Spin conditions in density-matrix bounds: BeB⁺, (4e, 8o)

The bond length is set to 1.82 Å. H is the Coulomb Hamiltonian of 4 electrons in the 8 natural orbitals of a CASSCF/6-31G solution, averaged equally over ³B₂ and ¹A₁, with 2 inner orbitals (2 a₁) kept full. This finite model is defined by its integrals in double precision, and its lower bounds say nothing about the continuum.

Orbitals (C2v labels; main atomic weights):
1 (a₁): σ; B 2s 60%, Be 2s 23%
2 (a₁): nonbonding σ; B 2p 38%, B 2s 35%
3 (b₂): π; B 2p 79%, Be 2p 20%
4 (a₁): σ*; Be 2s 45%, B 2p 40%
5 (b₁): B 2pπ
6 (b₂): π*; Be 2p 76%, B 2p 20%
7 (b₁): Be 2pπ
8 (a₁): σ*; Be 2p 77%

The determinant Φ with occupations |21100000⟩ and unpaired spins up lies at −38.8326 hartree. E is H's lowest triplet eigenvalue, in millihartree (mEh) from there, and −E will be called the correlation energy. How much does each way of imposing the spin tighten the lower bound, and can the bounds order the triplet and the singlet of this H?

Energy bounds are rounded outwards (lower ones down, upper ones up). The gaps and percentages that follow come from the printed numbers.

⟨H⟩ is linear in the one- and two-electron density matrices (the moments), so its minimum under conditions that every state obeys is a lower bound, here certified in interval arithmetic. The minimizing moments are called the optimum. With annihilators a, occupations n = a†a and their total N, ⟨B†B⟩ ≥ 0 for any linear combination B of monomials aa (D), a†a† (Q) or a†a (G). For aaa (T1) or a†aa (T2), the three-electron terms cancel in ⟨B†B + BB†⟩ ≥ 0. T2′ is ⟨B†B + CC†⟩ ≥ 0, where C is of type a†aa and B adds single annihilators to it.

Full CI (96 ³B₂ functions) gives a state Ψ with the leading weights |21100000⟩ 0.916, |20010100⟩ 0.013, |20110000⟩ 0.012, |11110000⟩ 0.011, |01102000⟩ 0.0095, |12000100⟩ 0.0087 and occupations 1.924, 0.968, 0.976, 0.048, 0.030, 0.038, 0.006, 0.010. Another triplet lies only about 7.4 mEh higher, so an optimum may resemble a mixture of states more than Ψ. Ψ proves E ≤ −58.665 and is numerically exact, so a lower bound's gap to that is its own slack. The lowest singlet (¹A₁, led by |22000000⟩ 0.789, |20020000⟩ 0.090) is at most −81.410 and the lowest quintet (⁵A₂, led by |11101000⟩ 0.892, |11100010⟩ 0.038) is at most 102.7.

With only ⟨X(N − 4)⟩ = 0, for X = 1 or a†a, every spin is admitted, so the singlet caps the bound at −81.410. ⟨X(S_z − 1)⟩ = 0 admits every S ≥ 1. ⟨S²⟩ = 2 on spin-averaged moments admits mixtures, such as 2/3 singlet and 1/3 quintet (2/3×0 + 1/3×6 = 2). Those trial states give 2/3×(−81.410) + 1/3×102.7 ≈ −20.0, which is above E, so this mixture does no harm. One can also fix ⟨S²⟩ together with any S_z of the triplet. In the top component, S_z = 1, which is Ψ's and has 3 ↑ and 1 ↓ electrons, ⟨S₋S₊⟩ = 2 − 1×2 = 0, so ⟨XS₊⟩ = 0 as well.

Lower bounds on E, with gaps over the correlation energy (– was not run):
imposed | moments | DQG | DQG+T1 | DQG+T1+T2′ | seconds | ⟨S²⟩ at DQG
no spin | 352 | −95.4 (63%) | −94.1 (60%) | −82.2 (40%) | 0.1/0.3/2.0 | 0.32
S², averaged | 352 | −80.2 (37%) | −77.85 (33%) | −63.06 (7.5%) | 0.1/0.2/1.5 | 2.00
S_z = 1 alone | 876 | −63.14 (7.6%) | −62.62 (6.7%) | – | 0.5/1.1 | 2.03
S², S_z = 0 | 876 | −77.65 (32%) | −75.75 (29%) | – | 1/1.3 | 2.00
S², S_z = 1, S₊ | 876 | −62.63 (6.8%) | −62.10 (5.9%) | −58.702 (0.063%) | 0.8/1.0/9.6 | 2.00

The top component closes 82% of the averaged DQG gap. In a true triplet, the projection theorem gives that component's n↑, n↓ = n/2 ± 1/2 ⟨s·S⟩ for an orbital with occupation n and spin s. At the DQG optima (uncertified):
orbital | n↑, n↓ in Ψ | top component | averaged n | averaged ⟨s·S⟩ | implied n↑, n↓
1 | 0.976, 0.948 | 0.972, 0.938 | 1.861 | 0.021 | 0.941, 0.920
2 | 0.952, 0.017 | 0.946, 0.020 | 1.020 | 0.927 | 0.974, 0.047
3 | 0.970, 0.006 | 0.864, 0.010 | 0.680 | 0.691 | 0.686, −0.006
4 | 0.043, 0.004 | 0.052, 0.005 | 0.084 | 0.066 | 0.075, 0.009
5 | 0.014, 0.016 | 0.111, 0.017 | 0.279 | 0.262 | 0.271, 0.009
6 | 0.037, 0.002 | 0.034, 0.002 | 0.035 | 0.017 | 0.026, 0.009
7 | 0.004, 0.002 | 0.013, 0.002 | 0.029 | 0.015 | 0.022, 0.007
8 | 0.005, 0.005 | 0.007, 0.006 | 0.012 | 0.000 | 0.006, 0.006
No triplet has n₃↓ = −0.006.

With S_z = 1 alone, the DQG optimum breaks ⟨XS₊⟩ = 0 for X = a†₃↓a₃↑.
term of XS₊ | Ψ | that optimum
a†₁↑a†₃↓a₃↑a₁↓ | 0.000 | 0.000
a†₂↑a†₃↓a₃↑a₂↓ | 0.000 | 0.003
n₃↓ − n₃↑n₃↓ | 0.000 | 0.004
a†₃↓a†₄↑a₄↓a₃↑ | 0.000 | 0.001
a†₃↓a†₅↑a₅↓a₃↑ | 0.000 | 0.004
a†₃↓a†₆↑a₆↓a₃↑ | 0.000 | 0.000
a†₃↓a†₇↑a₇↓a₃↑ | 0.000 | 0.000
a†₃↓a†₈↑a₈↓a₃↑ | 0.000 | 0.000
sum | 0.000 | 0.012

Even in the top component, the DQG optimum violates T1, for example on orbitals 1 [σ], 3 [π] and 6 [π*]. For B = a₆↑a₃↑a₁↓ (braces are anticommutators), {B†, B} = n₁↓n₃↑n₆↑ + (1−n₁↓)(1−n₃↑)(1−n₆↑) = 1 − n₁↓ − n₃↑ − n₆↑ + n₁↓n₃↑ + n₁↓n₆↑ + n₃↑n₆↑ has the mean 0.0007 in Ψ, but −0.0020 in that optimum. Alone, this inequality gains next to nothing.

There too, the DQG optimum violates T2, for example on orbitals 3 [π] and 6 [π*]. For B = a†₃↓a₆↑a₃↑, {B†, B} = n₃↑(1−n₃↓)n₆↑ + (1−n₃↑)n₃↓(1−n₆↑) = n₃↓ − n₃↑n₃↓ + n₃↑n₆↑ − n₃↓n₆↑ has the mean 0.001 in Ψ, but −0.006 in that optimum. Alone, this inequality gives E ≥ −62.37, closing 6.6% of the gap.

With averaged moments, the DQG optimum violates T1, for example on orbitals 2 [nonbonding σ] and 4 [σ*]. For B = a₄↑a₂↓a₂↑, {B†, B} = n₂↑n₂↓n₄↑ + (1−n₂↑)(1−n₂↓)(1−n₄↑) = 1 − n₂↑ − n₂↓ − n₄↑ + n₂↑n₂↓ + n₂↑n₄↑ + n₂↓n₄↑ has the mean 0.027 in the averaged Ψ, but −0.007 in that optimum.

The singlet is bounded with averaged moments and ⟨S²⟩ = 0. With the top component's bounds and the two trial energies, that encloses its height above the triplet.
conditions | singlet ≥ | at least | at most
DQG | −90.93 | −90.93 − (−58.665) = −32.265 | −81.410 − (−62.63) = −18.780
DQG+T1 | −89.71 | −89.71 − (−58.665) = −31.045 | −81.410 − (−62.10) = −19.310
DQG+T1+T2′ | −81.807 | −81.807 − (−58.665) = −23.142 | −81.410 − (−58.702) = −22.708
DQG proves that the singlet is the lower of the two in these orbitals, and the last rung pins the splitting to a width of 0.434, or 1.9% of the trial energies' difference.